Bound states of a network with nine attractive vertices and one lead

The wires are AB, AC, BD, CE, DF, DG, EH, GJ, GL, HI, HJ, HK, IJ, KL, LM of length 1. A half-infinite lead starts at I. A continuous ψ has the energy ∫ψ′² + Σαψ(vertex)², with α = −1 at A, B, C, E, F, H, J, K and M; α = 0 at D, G, I and L. Count the levels λ = −κ² below the continuum, and bound them.

Bounds on λ and κ are rounded outwards (lower ones down, upper ones up), and for the supersolution κ coth κℓ is rounded down and κ/sinh κℓ up. Percentages and factors come from the printed bounds, and are rounded up.

For given vertex values, named after the vertices, the least energy is approached with ψ linear on the wires and nearly constant on the leads:

A² + B² + C² + 3D² + E² + 3G² + 3H² + 2I² + 2J² + K² + 3L² − 2AB − 2AC − 2BD − 2CE − 2DF − 2DG − 2EH − 2GJ − 2GL − 2HI − 2HJ − 2HK − 2IJ − 2KL − 2LM
= (A − B − C)² + (E − C − H)² − (C + B + H)² + (B − D + H)² + 2(I − H/2 − J/2)² + (3/2)(J − 2G/3 − H)² + (K − H − L)² + 2(D − F/2 − G/2 + H/2)² − (1/2)(F + G − H)² + (7/3)(G − 3H/7 − 3L/7)² − (10/7)(H + L)² + 3(L − M/3)² − (1/3)M².

With four negative squares, there are exactly four negative levels.

Cutting every wire at its midpoint lowers all levels, and forcing ψ = 0 at a vertex's neighbours raises the lowest. Either way, each attractive vertex is left at the centre of a star, whose κ solves one equation.

vertex | cut star | pinned star
A, B, C, E, K | κ[2 tanh(κ/2)] = 1, κ ≤ 1.044 | unbound: Σ1/ℓ = 2 ≥ 1
F, M | κ[tanh(κ/2)] = 1, κ ≤ 1.544 | unbound: Σ1/ℓ = 1 ≥ 1
H | κ[4 tanh(κ/2)] = 1, κ ≤ 0.723 | unbound: Σ1/ℓ = 4 ≥ 1
J | κ[3 tanh(κ/2)] = 1, κ ≤ 0.84 | unbound: Σ1/ℓ = 3 ≥ 1

So λ₁ ≥ −2.39. No pinned star binds, though the network does.

For given vertex values, the least energy plus κ²∫ψ² is a quadratic form. Its matrix Q has the diagonal α + κ×(leads) + Σκ coth κℓ and the off-diagonals −κ/sinh κℓ. At κ = 0.98, (κ coth κℓ, κ/sinh κℓ) is (1.301, 0.857) for ℓ = 1. Rounded down and applied to (43, 42, 38, 35, 28, 100, 15, 13, 6, 11, 18, 20, 57), Q gives

A: 1.602×43 − 0.857×(42 + 38) = 0.326
B: 1.602×42 − 0.857×(43 + 35) = 0.438
C: 1.602×38 − 0.857×(43 + 28) = 0.029
D: 3.903×35 − 0.857×(42 + 100 + 15) = 2.056
E: 1.602×28 − 0.857×(38 + 13) = 1.149
F: 0.301×100 − 0.857×35 = 0.105
G: 3.903×15 − 0.857×(35 + 11 + 20) = 1.983
H: 4.204×13 − 0.857×(28 + 6 + 11 + 18) = 0.661
I: 3.582×6 − 0.857×(13 + 11) = 0.924
J: 2.903×11 − 0.857×(15 + 13 + 6) = 2.795
K: 1.602×18 − 0.857×(13 + 20) = 0.555
L: 3.903×20 − 0.857×(15 + 18 + 57) = 0.93
M: 0.301×57 − 0.857×20 = 0.017

Such a positive vector with no negative row (a supersolution) makes Q positive semidefinite, so λ₁ ≥ −0.9604. In general Q has one negative pivot for each level below −κ². Take the pivots from A to M.

At κ = 0.97 they are 1.59, 1.13, 0.937, 3.10, 0.770, 0.047, 2.33, 2.84, 3.30, 1.72, 1.21, 2.55, 0.0061, and at 0.969 the negative one is M's −0.0015, so −0.9409 ≤ λ₁ ≤ −0.9389.
At κ = 0.899 they are 1.51, 1.00, 0.745, 2.74, 0.379, −0.10, 4.68, 3.30, 3.18, 2.11, 1.23, 3.02, 0.00093, and at 0.898 the negative ones are F's −0.10 and M's −0.00020, so −0.8083 ≤ λ₂ ≤ −0.8064.
At κ = 0.808 they are 1.42, 0.847, 0.464, 1.88, −1.06, 0.076, 3.26, 1.11, 2.50, 1.40, −0.016, 17.2, 0.162, and at 0.807 the negative ones are E's −1.1, K's −0.24 and M's −0.0040, so −0.6529 ≤ λ₃ ≤ −0.6512.
At κ = 0.368 they are 1.09, 0.212, −3.42, 3.41, 0.977, −0.348, 3.18, 2.52, 2.08, 0.550, −0.092, 22.2, 0.0016, and at 0.367 the negative ones are C's −3.4, F's −0.35, K's −0.10 and M's −0.0016, so −0.13543 ≤ λ₄ ≤ −0.13468.

Against those upper bounds, κ² of the deepest cut stars overstates the binding energies by at most a factor of 2.6, a factor of 3.0, 68% and a factor of 8.1, and the supersolution, with κ set just above the numerical ground state's, overstates the first by at most 2.3%.

With R the inverse of the zero-energy form's matrix, changing one α by −1/Rᵥᵥ makes that form singular, and a level passes through zero.

vertex | α | Rᵥᵥ | the count becomes
A | −1 | −7/10 | 3 for α ≥ 3/7 ≈ 0.429
B | −1 | 3/10 | 5 for α < −13/3
C | −1 | 0 | 4 for every α
D | 0 | 0 | 4 for every α
E | −1 | 3/10 | 5 for α < −13/3
F | −1 | −9/5 | 3 for α ≥ −4/9 ≈ −0.444
G | 0 | 3/10 | 5 for α < −10/3
H | −1 | −7/10 | 3 for α ≥ 3/7 ≈ 0.429
I | 0 | −1/5 | 3 for α ≥ 5
J | −1 | −3/10 | 3 for α ≥ 7/3
K | −1 | 3/10 | 5 for α < −13/3
L | 0 | 0 | 4 for every α
M | −1 | −3 | 3 for α ≥ −2/3